How low can the lattice energy of rigid-ion ZrGeO₄ be, over all crystal structures?

Ions are modelled as classical hard spheres with central point charges: Zr⁴⁺ of radius 0.75 Å, Ge⁴⁺ of radius 0.5 Å and O²⁻ of radius 1.4 Å. Two ions that don't overlap have the energy Z_i Z_j/r, with r in Å, so the unit is e²/(4πε₀ Å), about 14.4 eV. The radii only define a model, which needn't reproduce a real compound. Bound E₀, the infimum of the Ewald energy per formula unit over all periodic arrangements with the composition ZrGeO₄, at any density and with any cell.

Bounds are rounded outwards (lower ones down, upper ones up), and the separate crystals' energies up. Gaps come from the printed bounds, as does the final percentage saved, which is rounded up.

Onsager spreads each charge over its ion's surface. By Newton's theorem no pair energy changes, and the total with the self-energies Z²/(2R) is a nonnegative field energy. So E₀ ≥ −(16/0.75 + 16/0.5 + 16/1.4)/2 ≈ −(21.3333 + 32 + 11.4286)/2 ≥ −32.4. Shells of like sign may overlap, since that only lowers their repulsion. So the cations' shells can grow by δ if the anions' shrink by δ. The best δ solves 16/(0.75 + δ)² + 16/(0.5 + δ)² = 16/(1.4 − δ)², and δ = 0.57 gives E₀ ≥ −(16/1.32 + 16/1.07 + 16/0.83)/2 ≈ −(12.1212 + 14.9533 + 19.2771)/2 ≥ −23.18.

The contact distances are Zr–Zr 1.5, Zr–Ge 1.25, Zr–O 2.15, Ge–Ge 1, Ge–O 1.9, O–O 2.8, and the radius ratios are 0.54 and 0.36. Each structure type (or its antitype) below has its free parameters tuned within a range and is shrunk until ions touch. Only the nearest shells are listed.
type | O around Zr | O around Ge | touching, to 0.5% | volume (Å³) | E, at most
zircon (c/a = 1.01) | 4 at 2.16, 4 at 2.64 | 4 at 1.90, 4 at 3.70 | Zr–O, Ge–O, O–O | 86.5 | −17.949
TlAlF₄ (c/a = 1.71) | 8 at 3.13, 8 at 3.92 | 6 at 1.98, 16 at 4.43 | O–O | 106 | −15.962
The first is I4₁/amd (origin choice 1) with a = 7.004 and c/a = 1.007, Zr at (0, 0, 0), Ge at (0, 0, 1/2), O at (0, 0.2, 0.318). Separate crystals, ZrO₂ (rutile type, −8.927) + GeO₂ (rutile type, −9.611), give −18.538, which is lower.
The zircon type lies 5.231 above the better smearing bound. No shells overlap in it, so all of that is field energy.

More generally, replace each pair energy by a smooth h_ij(r) that is no larger beyond contact. If the matrix of Fourier transforms ĥ_ij(k) is positive semidefinite, the sum of h over all pairs and self-pairs is a sum of squares over k, so E₀ ≥ −[h_ZrZr(0) + h_GeGe(0) + 4h_OO(0)]/2. A semidefinite program takes h_ij as a Gaussian-smoothed pair energy plus a polynomial in r² times a Gaussian, and interval arithmetic verifies it. Its dual is the relaxed optimum, a set of neighbour shells (uncertified, and counted only above 0.02 neighbours) that no crystal need have. Gaps are relative to the best lattice energy found.
method | O touching Zr | O touching Ge | h_ZrZr(0), h_GeGe(0), h_OO(0) | lower bound | gap | seconds (per Gaussian width)
ionic radii | – | – | 21.333, 32.000, 2.857 | −32.4 | 75% | –
shifted radii | – | – | 12.121, 14.953, 4.819 | −23.18 | 25% | –
degree 3 | 8.06 | 7.01 | 9.260, 10.835, 5.017 | −20.09 | 8.4% | 0.3
degree 7 | 6.29 | 6.62 | 9.2453, 10.8208, 4.7235 | −19.481 | 5.1% | 0.8
degree 15 | 6.24 | 6.52 | 9.2611, 10.8398, 4.6945 | −19.440 | 4.9% | 1.4
degree 23 | 6.24 | 6.51 | 9.263, 10.842, 4.693 | −19.439 | 4.9% | 2.7
So −19.439 ≤ E₀ ≤ −18.538.

nearest shells | relaxed optimum | zircon type
Zr around Zr | 10.1 at 3.80, 0.69 at 4.60 | 4 at 3.92, 8 at 6.08
Ge around Zr | 2.16 at 3.56, 9.99 at 5.72 | 2 at 3.53, 4 at 3.92
O around Zr | 6.24 at 2.15, 15.3 at 3.91 | 4 at 2.16, 4 at 2.64
Ge around Ge | 9.7 at 3.32, 2.48 at 4.02 | 4 at 3.92, 8 at 6.08
O around Ge | 6.51 at 1.90, 19.6 at 3.65 | 4 at 1.90, 4 at 3.70
O around O | 12.3 at 2.80, 11.4 at 4.21 | 2 at 2.80–2.81, 4 at 3.08
Without the hard cores between like charges, the bound falls to −20.75, and the optimum has O–O pairs at 2.21.

So forming ZrGeO₄ from the separate crystals above can save at most 4.9% of their lattice energy.